Casimir bounds for a Heisenberg magnet on a graph of five sites and five bonds

Site i has spin sᵢ and spin vector Sᵢ (ħ = 1). Enclose the lowest eigenvalue E₀ of
  (a) H = 4S₁·S₂ + 4S₁·S₃ + 3S₂·S₄ + 3S₃·S₄ + 4S₄·S₅, with spin 3/2 on sites 1, 2, 3 and 4; 2 on site 5
  (b) H = 4S₁·S₂ + 4S₁·S₃ + S₂·S₄ + S₃·S₄ + S₄·S₅, with all spins 1/2
  (c) H = S₁·S₂ + S₁·S₃ + S₂·S₄ + S₃·S₄ + S₄·S₅, with spin 2 on sites 1, 2 and 3; 3/2 on site 4; 1 on site 5

Bounds are rounded outwards (lower ones down, upper ones up). Percentages come from the rounded numbers as printed.

(a) Giving each term its own lowest eigenvalue, E₀ ≥ −141/2. Larger blocks can do better, and the addition of angular momenta solves some of them.

If the spins of two groups of sites add up to p ≥ q, the scalar product of their spin vectors is at least −q(p + 1). Allowing stars (a site with some of its neighbours), write H as the sum of the left sides in
  S₄·S₅ ≥ −(3/2)·3 = −9/2
  4S₁·(S₂ + S₃) ≥ −4·(3/2)·4 = −24
  3S₄·(S₂ + S₃ + S₅) ≥ −3·(3/2)·6 = −27
The shared terms add up: 1 + 3 = 4 for S₄·S₅. So E₀ ≥ −111/2 = −55.5. Allowing bipartite blocks (two groups with every bond between them) gains nothing.

For an upper bound, take the state with
  S₂ + S₃ + S₅ (spin 5) and S₁ + S₄ (spin 3) coupled to spin 2 up, with scalar product −18 and ⟨S₁ᶻ⟩ = ⟨S₄ᶻ⟩ = −1, ⟨S₂ᶻ⟩ = ⟨S₃ᶻ⟩ = 6/5, ⟨S₅ᶻ⟩ = 8/5
In a group of sites at its largest spin p, Sᵢ acts as sᵢ/p times the group's spin, and an inner bond gives sᵢsⱼ. The moments follow from a rule: if spins p and q are coupled to total spin S with Sᶻ = S, the first has the mean z component [S(S+1) + p(p+1) − q(q+1)]/(2S + 2). This gives ⟨H⟩ = 4·(−27/10) + 4·(−27/10) + 3·(−27/10) + 3·(−27/10) + 4·(−18/5) = −261/5 = −52.2.

Hence −55.5 ≤ E₀ ≤ −52.2, a gap of 6.3% of the trial energy's depth below the spectrum's mean (at 0). Numerically (uncertified) E₀ ≈ −53.8811, so the upper bound has 51% of the slack.

(b) Term by term, E₀ ≥ −33/4.

Allowing stars, write H as the sum of the left sides in
  4S₁·(S₂ + S₃) ≥ −4·(1/2)·2 = −4
  S₄·(S₂ + S₃ + S₅) ≥ −(1/2)·(5/2) = −5/4
So E₀ ≥ −21/4 = −5.25. Allowing bipartite blocks gains nothing.

For an upper bound, take 3a + 3b − 2c − 2d, where a = (1,2)(3,4), b = (1,3)(2,4), c = (1,2)(4,5), d = (1,3)(4,5) are products of singlets (↑↓ − ↓↑)/√2, with the free spin up. Between two of them, Sᵢ·Sⱼ is −3/4 or 3/4 times the overlap if their bonds link i to j in an odd or even number of steps, and otherwise 0. So
  ⟨a|H|a⟩ = (3/4)(−4 − 1) = −15/4
  ⟨a|b⟩ = 1/2, ⟨a|H|b⟩ = (3/8)(−4 − 4 − 1 − 1) = −15/4
  ⟨a|c⟩ = −1/2, ⟨a|H|c⟩ = (−3/8)(−4 − 1 − 1) = 9/4
  ⟨a|d⟩ = −1/4, ⟨a|H|d⟩ = (−3/16)(−4 − 4 − 1 − 1 − 1) = 33/16
  ⟨b|H|b⟩ = (3/4)(−4 − 1) = −15/4
  ⟨b|c⟩ = −1/4, ⟨b|H|c⟩ = (−3/16)(−4 − 4 − 1 − 1 − 1) = 33/16
  ⟨b|d⟩ = −1/2, ⟨b|H|d⟩ = (−3/8)(−4 − 1 − 1) = 9/4
  ⟨c|H|c⟩ = (3/4)(−4 − 1) = −15/4
  ⟨c|d⟩ = 1/2, ⟨c|H|d⟩ = (3/8)(−4 − 4 − 1) = −27/8
  ⟨d|H|d⟩ = (3/4)(−4 − 1) = −15/4
and ⟨H⟩ = [9·(−15/4) + 18·(−15/4) − 12·(9/4) − 12·(33/16) + 9·(−15/4) − 12·(33/16) − 12·(9/4) + 4·(−15/4) + 8·(−27/8) + 4·(−15/4)]/[9 + 18·(1/2) − 12·(−1/2) − 12·(−1/4) + 9 − 12·(−1/4) − 12·(−1/2) + 4 + 8·(1/2) + 4] = −197/38 ≤ −5.1842.

Hence −5.25 ≤ E₀ ≤ −5.1842, a gap of 1.3% of the trial energy's depth below the spectrum's mean (at 0). Numerically E₀ ≈ −5.1895, so the lower bound has 92% of the slack.

(c) Term by term, E₀ ≥ −47/2.

Allowing stars, write H as the sum of the left sides in
  S₁·(S₂ + S₃) ≥ −2·5 = −10
  S₄·(S₂ + S₃ + S₅) ≥ −(3/2)·6 = −9
So E₀ ≥ −19. Allowing bipartite blocks gains nothing.

For an upper bound, take the state with
  S₂ + S₃ + S₅ (spin 5) and S₁ + S₄ (spin 7/2) coupled to spin 3/2 up, with scalar product −21 and ⟨S₁ᶻ⟩ = −6/5, ⟨S₂ᶻ⟩ = ⟨S₃ᶻ⟩ = 36/25, ⟨S₄ᶻ⟩ = −9/10, ⟨S₅ᶻ⟩ = 18/25
This gives ⟨H⟩ = −24/5 − 24/5 − 18/5 − 18/5 − 9/5 = −93/5 = −18.6.

Hence −19 ≤ E₀ ≤ −18.6, a gap of 2.2% of the trial energy's depth below the spectrum's mean (at 0). Numerically E₀ ≈ −18.8439, so the upper bound has 61% of the slack.